Boundary terms in a cluster bound for the Hubbard model on the orthogonal-dimer chain at n = 1

Spin-½ electrons move on an infinite one-dimensional lattice with sites A, B, C and D in each cell. Each cell's bonds, with the far end's cell offset in brackets, are of three types:
  α (sides): A–B, A–C, B–D, C–D, with t = 1
  β (dimers): B–C, with t = 0.7
  γ (dimers): D–A(1), with t = 0.7
Each site has three bonds.

  H = −Σ_bonds t T_ij + Σ_sites U d_i,

with T_ij = Σ_σ (c†_iσ c_jσ + h.c.), n_i = n_i↑ + n_i↓ and d_i = n_i↑ n_i↓. Here U = 10. There is n = 1 electron per site, and e is the ground-state energy per site.

Take the cluster A0 B0 C0 D0 A1 B1, with sites numbered 1 to 6 in that order. Sites are named by position, so B1 is site B of cell 1. Which equalities between the means of equivalent operators raise its lower bound on e most, once the weights of H's own terms are optimized?

Bounds are rounded outwards (lower ones down, upper ones up). Gaps and percentages come from the printed numbers.

Averaging a ground state over the lattice's symmetries keeps its energy and gives equivalent terms equal means. The equivalent sites are A ~ D and B ~ C. So if a cluster operator h has the same total coefficient, for each type of term, as one cell of H − μ Σ n_i, then 4e − 4μ = ⟨h⟩, which is at least the lowest level λ of h over all sectors of particle number and Sᶻ. Each bound has its own best μ, and a cluster's means refer to a mixture of the lowest states of h with the right density. The cluster has the bonds α 12 13 24 34 56, β 23, γ 45. Equal weights give
  h = −0.8(T_12 + T_13 + T_24 + T_34 + T_56) − 0.7(T_23 + T_45) + (20/3)(d_1 + d_2 + d_3 + d_4 + d_5 + d_6) − μ[(2/3)(n_1 + n_2 + n_3 + n_4 + n_5 + n_6)],
and e ≥ −0.37245 at μ ≈ 3.03. The largest sector has 400 states. Some of the means that should agree are (uncertified)
  T_12 0.581, T_13 0.581, T_24 0.563, T_34 0.563, T_56 0.832.
The optimized weights, at μ = 4.788, round to
  h = −1.199(T_12 + T_13)/2 − 2.801(T_24 + T_34)/2 − 0.7 T_23 − 0.7 T_45 + 1.1 d_1 + 18.95 d_4 − 0.05 d_5 + 20(d_2 + d_3)/2 − 0.583 n_1 − 9.017 n_4 + 0.024 n_5 − 9.576(n_2 + n_3)/2.
With 0, 1, 2, … electrons the lowest levels are about 0.00, −9.96, −16.14, −19.58, −20.345, −20.346, −20.346, −20.346, −20.346, −19.67, −14.84, −8.93, 1.70. The proved minimum gives e ≥ [−20.34583 + 4.788 × 4]/4 ≥ −0.29846. A separate certificate, not shown, has less rounded coefficients, and its own minimum over all particle numbers gives −0.29840.

Upper bounds come from trial states. Uncorrelated sites, filled at random so as to minimize just the on-site terms, have energy 0. A Hartree–Fock state in a doubled cell (local spins up to 0.48, hardly any net spin) gives e ≤ −0.22038. Matrix-product states of bond dimension 16 and 40 give e ≤ −0.29055 and −0.29056. A gap is the distance from a lower bound to −0.29056, relative to the energy 0.29056 gained over the uncorrelated sites.

If operators F and G are equivalent in the lattice, a multiple of F − G may be added to h, and the best one forces ⟨F⟩ = ⟨G⟩. We write S_i for the spin at i, X_ij = Σ_σ (c†_iσ c_jσ + h.c.) n_i,−σ and S_ij = ½ c†_i σ c_j + h.c. (σ being the Pauli matrices). For the five types of operator whose means disagree most, among simple ones on up to three orbitals, imposing just the most violated relation gives
  n_6 S_3·S_4 − n_3 S_5·S_6, with mean 0.173: e ≥ −0.29840;
  n_6 S_2·S_4 − n_2 S_5·S_6, with mean 0.173: e ≥ −0.29839;
  S_3·S_4 − S_5·S_6, with mean 0.173: e ≥ −0.29840;
  n_5 S_3·S_4 − n_4 S_5·S_6, with mean 0.173: e ≥ −0.29840;
  X_65 − X_24, with mean 0.119: e ≥ −0.29840.
Each step below makes such trials and keeps the best, reoptimizing all coefficients. Trials within 0.00001 of the best before rounding count as tied, and the most violated of them is kept. An arrow is a translation, and ~ another symmetry.
step | F | G | their sites | ⟨F⟩, ⟨G⟩ before | both after | lower bound | its rise as a share of the starting gap
1 | n_6 S_3·S_4 | n_3 S_5·S_6 | B1 C0 D0 ~ C0 A1 B1 | −0.443, −0.616 | −0.442 | −0.29840 | 0%
2 | S_1·S_23 | S_4·S_23 | A0 B0 C0 ~ D0 B0 C0 | 0.060, −0.008 | 0.024 | −0.29694 | 19%
3 | S_5·S_46 | S_4·S_25 | A1 D0 B1 ~ D0 B0 A1 | −0.018, −0.074 | −0.038 | −0.29577 | 15%
4 | S_2·S_5 | S_4·S_6 | B0 A1 ~ D0 B1 | 0.150, 0.107 | 0.124 | −0.29526 | 6.5%
5 | S_5·S_46 | S_4·S_35 | A1 D0 B1 ~ D0 C0 A1 | −0.038, −0.072 | −0.049 | −0.29472 | 6.9%
6 | S_2·S_46 | S_6·S_25 | B0 D0 B1 ~ B1 B0 A1 | 0.036, 0.009 | 0.026 | −0.29443 | 3.7%
7 | S_3·S_46 | S_6·S_35 | C0 D0 B1 ~ B1 C0 A1 | 0.041, 0.010 | 0.030 | −0.29408 | 4.5%
8 | S_2·S_4 | S_1·S_2 | B0 D0 ~ A0 B0 | −0.447, −0.465 | −0.456 | −0.29402 | 0.8%
9 | X_43 | X_56 | D0 C0 ~ A1 B1 | 0.239, 0.154 | 0.239 | −0.29401 | 0.1%
10 | S_3·S_4 | S_1·S_3 | C0 D0 ~ A0 C0 | −0.444, −0.458 | −0.449 | −0.29392 | 1.1%
11 | n_4 S_3·S_5 | n_4 S_2·S_5 | D0 C0 A1 ~ D0 B0 A1 | 0.133, 0.119 | 0.123 | −0.29383 | 1.1%
12 | X_64 | X_35 | B1 D0 ~ C0 A1 | 0.003, −0.008 | −0.002 | −0.29376 | 0.9%
13 | T_35 | T_46 | C0 A1 ~ D0 B1 | 0.008, −0.005 | −0.0004 | −0.29363 | 1.7%
14 | X_46 | X_53 | D0 B1 ~ A1 C0 | 0.019, 0.009 | 0.019 | −0.29339 | 3.1%
15 | X_54 | X_45 | A1 D0 ~ D0 A1 | 0.124, 0.114 | 0.118 | −0.29334 | 0.6%

At step 5 the largest mismatch, 0.063 between X_42 and X_56, would have gained almost nothing, against 0.00054 for the one kept.

Optimizing the weights of H's terms imposes 12 relations and gives −0.29840. Whole families, with P_ij = c†_i↑ c†_i↓ c_j↓ c_j↑ + h.c., Y_ij = Σ_σ (c†_iσ c_jσ + h.c.)(n_i,−σ − n_j,−σ)² and R_kij = c†_k↑ c†_k↓ (c_i↓ c_j↑ + c_j↓ c_i↑) + h.c., add to that:
family | more relations | lower bound | share of that gap closed
+ S_k·S_ij | 24 | −0.29453 | 49%
+ Y_ij | 6 | −0.29634 | 26%
+ d_k T_ij | 24 | −0.29693 | 19%
+ P_ij | 6 | −0.29712 | 16%
+ n_i n_j | 6 | −0.29717 | 16%
+ n_i d_j | 17 | −0.29725 | 15%
+ n_k S_i·S_j | 24 | −0.29736 | 13%
+ S_i·S_j | 6 | −0.29739 | 13%
+ n_k n_i n_j | 7 | −0.29749 | 12%
+ R_kij | 24 | −0.29764 | 10%
+ d_k S_i·S_j | 24 | −0.29768 | 9.2%
+ n_k T_ij | 24 | −0.29782 | 7.4%
+ X_ij | 17 | −0.29796 | 5.6%
+ the families on up to two orbitals together | 66 | −0.29315 | 67%
The first eight families' largest mismatches at the optimized weights are S_1·S_23 0.060 against S_4·S_23 −0.008; Y_12 0.509 against Y_56 0.485; d_2 T_45 0.013 against d_6 T_45 0.006; P_12 0.024 against P_56 0.013; n_5 n_6 0.978 against n_1 n_2 0.976; n_6 d_5 0.023 against n_2 d_1 0.015; n_6 S_3·S_4 −0.443 against n_3 S_5·S_6 −0.616; S_3·S_4 −0.439 against S_5·S_6 −0.612.
The families d_i d_j and T_ij, with eight relations in all, gain next to nothing alone and have no row. The last row took 11 s from a warm start, and the 15 chosen relations reach 96% of its gain over their starting point.

Result: −0.29315 ≤ e ≤ −0.29056, a gap of 0.89%. The lower bound comes from adding the families on up to two orbitals together, by a separate certificate that is not shown. The best mean-field energy found, −0.22038, is too high by 0.07018 to 0.07277.